Hydrogen in a hard sphere with a trigonal field, an electric field and a magnetic field

In atomic units and without spin, H = ½(p + A)² − 1/r + 0.3(x³ − 3xy²) + z, with A = (−y, x, 0), in the continuum ball r < 2, with ψ = 0 at its wall. Enclose E, the lowest level with L_z ≡ 1 mod 3. Levels are counted within that sector.

Bounds are rounded outwards (lower ones and floors down, upper ones up). Gaps come from the printed numbers.

Split off U = 0.3(x³ − 3xy²) + z + 0.5(x² + y²), which is at least −2.4 − 2 = −4.4 in the ball. The rest, including L_z, separates, and local energies bound its first levels:
level | orbital (m) | at least | with U = −4.4
1 | 3d (−2) | 1.327 | −3.073
2 | 2p (1) | 2.576 | −1.824
3 | 4f (−2) | 3.342 | −1.058
4 | 3d (1) | 4.327 | −0.073
5 | 6h (−5) | 5.245 | 0.845
6 | 5g (−2) | 5.646 | 1.246
7 | 4f (1) | 6.342 | 1.942
8 | 3p (1) | 7.269 | 2.869
9 | 4d (−2) | 7.314 | 2.914
10 | 7i (−5) | 8.139 | 3.739
11 | 6h (−2) | 8.245 | 3.845
12 | 5g (1) | 8.646 | 4.246

Try f = r(2 − r)Y(1, 1), where Y(ℓ, m) are normalized spherical harmonics with Condon–Shortley signs.
  (x³ − 3xy²)Y(1, 1) = r³[−(6√5/35)Y(2, −2) − (4√105/105)Y(4, 4) + (2√15/105)Y(4, −2)], and ⟨r³⟩ = 7/3.
  zY(1, 1) = r[(√5/5)Y(2, 1)], and ⟨r⟩ = 5/4.
  (x² + y²)Y(1, 1) = r²[(4/5)Y(1, 1) − (2√14/35)Y(3, 1)], and ⟨r²⟩ = 5/3.
With ⟨½p²⟩ = 21/8 and ⟨1/r⟩ = 7/8, E ≤ 2.625 − 0.875 + 1 + 2/3 ≤ 3.417, and the variance is 3.540. Temple's bound E ≥ ⟨H⟩ − variance/(ρ − ⟨H⟩) needs a floor ρ under level 2 but above ⟨H⟩, and −1.824 is too low.

To raise it, replace U by sU − 4.4(1 − s), so that every level rises with s. A floor ρ for one level then stays valid at larger s. There, each negative root of (H − ρ)v = μ(H − ρ)²v in a basis gives a floor ρ + 1/μ for one of the levels below (Lehmann). With 410 polynomials, and each s chosen beforehand from their Ritz values:
s | floor used | new floors, from level 1 | seconds, given the matrices
0.05 | 4.246 for level 12 | −2.817, −1.577, −0.807, 0.171, 1.116, 1.497, 2.187, 3.114, 3.168, 4.004, 4.098 | 0.2
0.15 | 4.004 for level 10 | −2.308, −1.084, −0.305, 0.659, 1.654, 1.999, 2.678, 3.595, 3.685 | 0.06
0.3 | 3.595 for level 8 | −1.554, −0.350, 0.443, 1.390, 2.453, 2.751, 3.415 | 0.06
0.4 | 3.415 for level 7 | −1.056, 0.135, 0.938, 1.876, 2.980, 3.253 | 0.06
0.6 | 2.980 for level 5 | −0.075, 1.096, 1.923, 2.847 | 0.06
0.75 | 2.847 for level 4 | 0.650, 1.807, 2.655 | 0.06
0.9 | 2.655 for level 3 | 1.365, 2.511 | 0.06
With ρ = 2.511 as the floor for level 2, the single function f still gives nothing. Four orthogonal functions, each normalized, do better:
function | row of H | row of H² | coefficient
r(2 − r)Y(1, 1) | 3.4167, −0.3023, −0.1094, 0 | 15.2133, −2.5002, −2.8257, −0.2874 | 3
r²(2 − r)Y(2, −2) | −0.3023, 2.6227, 2.1252, 0.5394 | −2.5002, 17.5134, 51.1720, 4.4199 | 20
r²(2 − r)(r − 7/5)Y(2, −2) | −0.1094, 2.1252, 9.9046, 0.1952 | −2.8257, 51.1720, 211.3583, 5.6260 | −5
r³(2 − r)Y(3, −2) | 0, 0.5394, 0.1952, 4.9567 | −0.2874, 4.4199, 5.6260, 51.2723 | −1
That mixture has ⟨H⟩ ≈ 854.744/435 ≈ 1.9649, ⟨H²⟩ ≈ 1909.0449/435 ≈ 4.3886 and variance 0.528, so 0.99 ≤ E ≤ 1.97.

Lehmann's lower bound is Temple's for the best mixture. Here it and Ritz's upper bound use polynomials in r, x, y and z that vanish at the wall, and Δ ≈ 1.14 is the distance to level 2.
degree | functions | Lehmann from 2.511 | Ritz | gap/Δ | seconds, given the matrices
2 | 1 | no bound | 3.417 | – | 0.003
3 | 4 | −599 | 3 | 530 | 0.003
4 | 9 | 1.15 | 1.92 | 0.68 | 0.003
5 | 17 | 1.51 | 1.87 | 0.32 | 0.004
6 | 29 | 1.70 | 1.85 | 0.13 | 0.004
8 | 66 | 1.8331 | 1.8376 | 0.0039 | 0.006
10 | 126 | 1.83717 | 1.83742 | 2.2e-4 | 0.01
12 | 214 | 1.8374061 | 1.8374115 | 4.7e-6 | 0.03
15 | 410 | 1.8374113726 | 1.8374113791 | 5.7e-9 | 0.1
The first floor, −1.824, is below E itself.

The best function has ⟨x³ − 3xy²⟩ ≈ −0.467 (f has 0), ⟨z⟩ ≈ −0.250 (f has 0) and ⟨x² + y²⟩ ≈ 1.38 (f has 1.33), and its largest weights are 0.8971 on Y(2, −2), 0.0577 on Y(3, −2), 0.0338 on Y(1, 1), 0.0049 on Y(5, −5) and 0.0037 on Y(4, −2) (uncertified).

Scaling the applied fields:
factor | steps in s | level 2's floor before | after | lower | upper
0.1 | 1 | 2.687 | 3.133 | 1.67951 | 1.67952
0.3 | 2 | 1.407 | 2.784 | 1.90516 | 1.90517
0.7 | 2 | −0.804 | 2.533 | 2.12988 | 2.12989
1 | 7 | −1.824 | 2.511 | 1.83741 | 1.83742
Factor 1.3 was skipped, as level 2's floor would lie barely above E.